A correlation in the repulsive lattice gas on the Shastry–Sutherland lattice with two types of bond

The infinite Shastry–Sutherland lattice has sites A, B, C and D in each cell (x,y). With a bare letter meaning cell 0, the bonds of type 1 are the translates of A–B, A–B(−1,0), A–C, A–C(0,−1), B–D, B–D(0,−1), C–D and C–D(−1,0); those of type 2 are the translates of A–D(−1,−1) and B–C. Each site holds n = 0 or 1 particles. The Boltzmann weight has a factor (1/3)^(nᵢnⱼ) for each bond of type 1 and (3/5)^(nᵢnⱼ) for each bond of type 2. Bound ⟨nᵢnⱼ⟩ on sites A and C, averaged over the lattice's symmetries, in any periodic Gibbs state.

Bounds are rounded outwards (lower ones down, upper ones up), and the gaps between them come from the printed numbers.

Averaging over lattice symmetries keeps a state Gibbs. In a Gibbs state any finite set of free sites has Boltzmann probabilities given its boundary (the Dobrushin–Lanford–Ruelle equations), but the boundary's distribution is unknown. So any quantity's average lies between its least and greatest conditional mean, and terms that average to zero by symmetry may be added to it first. The tables give these conditional means, with one boundary state for each distinct row of means, and in each ⟨X⟩ is the wanted average.

Let site 0 = A be free, with the boundary 1 = B, 2 = B(−1,0), 3 = C, 4 = C(0,−1), 5 = D(−1,−1). Take X = (n₀n₁ + n₀n₃)/2, Y = (n₀n₂ + n₀n₄)/2, V = (n₁ + n₃)/2 and W = n₅. By symmetry ⟨X⟩ = ⟨Y⟩ and ⟨V⟩ = ⟨W⟩.
boundary | odds 0:1 | X | Y | V | W | X − (X − Y) | X − (6/13)(X − Y) − (1/51)(V − W)
00000 | 1:1 | 0 | 0 | 0 | 0 | 0 | 0
00001 | 5:3 | 0 | 0 | 0 | 1 | 0 | 0.020
00010 | 3:1 | 0 | 1/8 | 0 | 0 | 0.125 | 0.058
00011 | 5:1 | 0 | 1/12 | 0 | 1 | 0.083 | 77/1326
00100 | 3:1 | 1/8 | 0 | 1/2 | 0 | 0 | 0.058
00101 | 5:1 | 1/12 | 0 | 1/2 | 1 | 0 | 0.055
00110 | 9:1 | 1/20 | 1/20 | 1/2 | 0 | 0.050 | 0.040
00111 | 15:1 | 1/32 | 1/32 | 1/2 | 1 | 0.031 | 0.041
01010 | 9:1 | 0 | 1/10 | 0 | 0 | 0.100 | 0.046
01011 | 15:1 | 0 | 1/16 | 0 | 1 | 0.063 | 0.048
01110 | 27:1 | 1/56 | 1/28 | 1/2 | 0 | 0.036 | 0.016
01111 | 45:1 | 1/92 | 1/46 | 1/2 | 1 | 0.022 | 0.026
10100 | 9:1 | 1/10 | 0 | 1 | 0 | 0 | 0.034
10101 | 15:1 | 1/16 | 0 | 1 | 1 | 0 | 0.034
10110 | 27:1 | 1/28 | 1/56 | 1 | 0 | 0.018 | 0.008
10111 | 45:1 | 1/46 | 1/92 | 1 | 1 | 0.011 | 0.017
11110 | 81:1 | 1/82 | 1/82 | 1 | 0 | 0.012 | −0.007
11111 | 135:1 | 1/136 | 1/136 | 1 | 1 | 0.007 | 0.007
X − (X − Y) is least at 00000, 00001 and four other rows, so ⟨X⟩ ≥ 0. X − (6/13)(X − Y) − (1/51)(V − W) is greatest at 00011, so ⟨X⟩ ≤ 77/1326.

Let sites 0 = D(−1,−1) and 1 = A be free, with the boundary 2 = B(−1,−1), 3 = B(−1,0), 4 = C(−1,−1), 5 = C(0,−1), 6 = B, 7 = C. Take X = (n₀n₂ + n₀n₄ + n₁n₆ + n₁n₇)/4, Y = (n₀n₃ + n₀n₅ + n₁n₃ + n₁n₅)/4, V = (n₀ + n₁)/2 and W = (n₂ + n₄ + n₆ + n₇)/4. By symmetry ⟨X⟩ = ⟨Y⟩ and ⟨V⟩ = ⟨W⟩.
boundary | odds 00:01:10:11 | X | Y | V | W | X − (3/89)(X − Y) + (1/116)(V − W) | X − (3/13)(X − Y) + (1/8)(V − W)
000000 | 5:5:5:3 | 0 | 0 | 4/9 | 0 | 0.004 | 1/18
000001 | 15:5:15:3 | 1/19 | 0 | 13/38 | 1/4 | 0.052 | 0.052
000011 | 45:5:45:3 | 2/49 | 0 | 2/7 | 1/2 | 0.038 | 0.005
000100 | 15:5:5:1 | 0 | 3/26 | 3/13 | 0 | 0.006 | 0.055
000101 | 45:5:15:1 | 1/44 | 1/12 | 1/6 | 1/4 | 0.024 | 0.026
000111 | 135:5:45:1 | 1/62 | 13/186 | 13/93 | 1/2 | 0.015 | −0.016
001001 | 15:5:5:1 | 3/26 | 0 | 3/13 | 1/2 | 0.109 | 0.055
001011 | 45:5:15:1 | 7/66 | 0 | 1/6 | 3/4 | 0.097 | 0.009
001101 | 135:15:15:1 | 4/83 | 4/83 | 8/83 | 1/2 | 0.045 | −0.002
001111 | 405:15:45:1 | 39/932 | 31/932 | 31/466 | 3/4 | 0.036 | −0.046
010100 | 135:15:15:1 | 0 | 8/83 | 8/83 | 0 | 0.004 | 0.034
010101 | 405:15:45:1 | 2/233 | 31/466 | 31/466 | 1/4 | 0.009 | −0.001
010111 | 1215:15:135:1 | 4/683 | 38/683 | 38/683 | 1/2 | 0.004 | −0.038
011101 | 1215:45:45:1 | 23/1306 | 23/653 | 23/653 | 1/2 | 0.014 | −0.036
011111 | 3645:45:135:1 | 57/3826 | 91/3826 | 91/3826 | 3/4 | 0.009 | −0.074
101011 | 135:15:15:1 | 8/83 | 0 | 8/83 | 1 | 0.085 | −0.039
101111 | 1215:45:45:1 | 23/653 | 23/1306 | 23/653 | 1 | 0.026 | −0.089
111111 | 10935:135:135:1 | 68/5603 | 68/5603 | 68/5603 | 1 | 181/49996 | −0.111
X − (3/89)(X − Y) + (1/116)(V − W) is least at 111111, so ⟨X⟩ ≥ 181/49996. X − (3/13)(X − Y) + (1/8)(V − W) is greatest at 000000, so ⟨X⟩ ≤ 1/18.

Using every such identity gives a linear program for the boundary states' probabilities. Each row below adds one set of free sites, which replaces any that it contains. Gaps are relative to |⟨nᵢnⱼ⟩|, which is 0.0339 at the last row's midpoint.
region added | unknowns | ⟨nᵢnⱼ⟩ ≥ | ⟨nᵢnⱼ⟩ ≤ | gap | time
each single site | 20 | 0.018 | 0.050 | 94% | <0.01 s
D(−1,−1), A | 24 | 0.018 | 0.044 | 77% | <0.01 s
B(−1,0), A | 152 | 0.0316 | 0.0366 | 15% | 0.04 s
D(−1,−1), B(−1,0), A | 144 | 0.0318 | 0.0365 | 14% | 0.03 s
B(−1,0), A, C | 400 | 0.0319 | 0.0357 | 11% | 0.3 s
B(−1,0), D(−1,0), A, C | 214 | 0.0319 | 0.0357 | 11% | 0.07 s
B(−1,0), D(−1,0), A, C, A(0,1) | 512 | 0.03354 | 0.03441 | 2.6% | 0.7 s
D(−1,−1), B(−1,0), D(−1,0), A, C, A(0,1) | 528 | 0.03357 | 0.03436 | 2.3% | 0.6 s
B(−1,0), D(−1,0), A, C, D, A(0,1), B(0,1) | 1,072 | 0.03360 | 0.03422 | 1.8% | 5 s
B(−1,0), D(−1,0), A, B, C, D, A(0,1), B(0,1) | 1,584 | 0.03360 | 0.03418 | 1.7% | 20 s

In row 7, the range is [0.0031, 0.0858] from one region and its own symmetries alone, [0.0288, 0.0426] with identities between single sites and [0.0332, 0.0348] with those between pairs. The largest shifts, in total variation, that each neighbour alone can cause in a site's distribution sum to as much as 4×1/4 + 1/8 ≈ 1.13, so Dobrushin's criterion does not apply. With the weight (1/3)^(nᵢnⱼ) changed to w^(nᵢnⱼ), row 7 gives [0.0096, 0.0108] at w = 1/8, [0.0171, 0.0183] at w = 1/5, [0.0598, 0.0607] at w = 1/2 and [0.0943, 0.0949] at w = 2/3.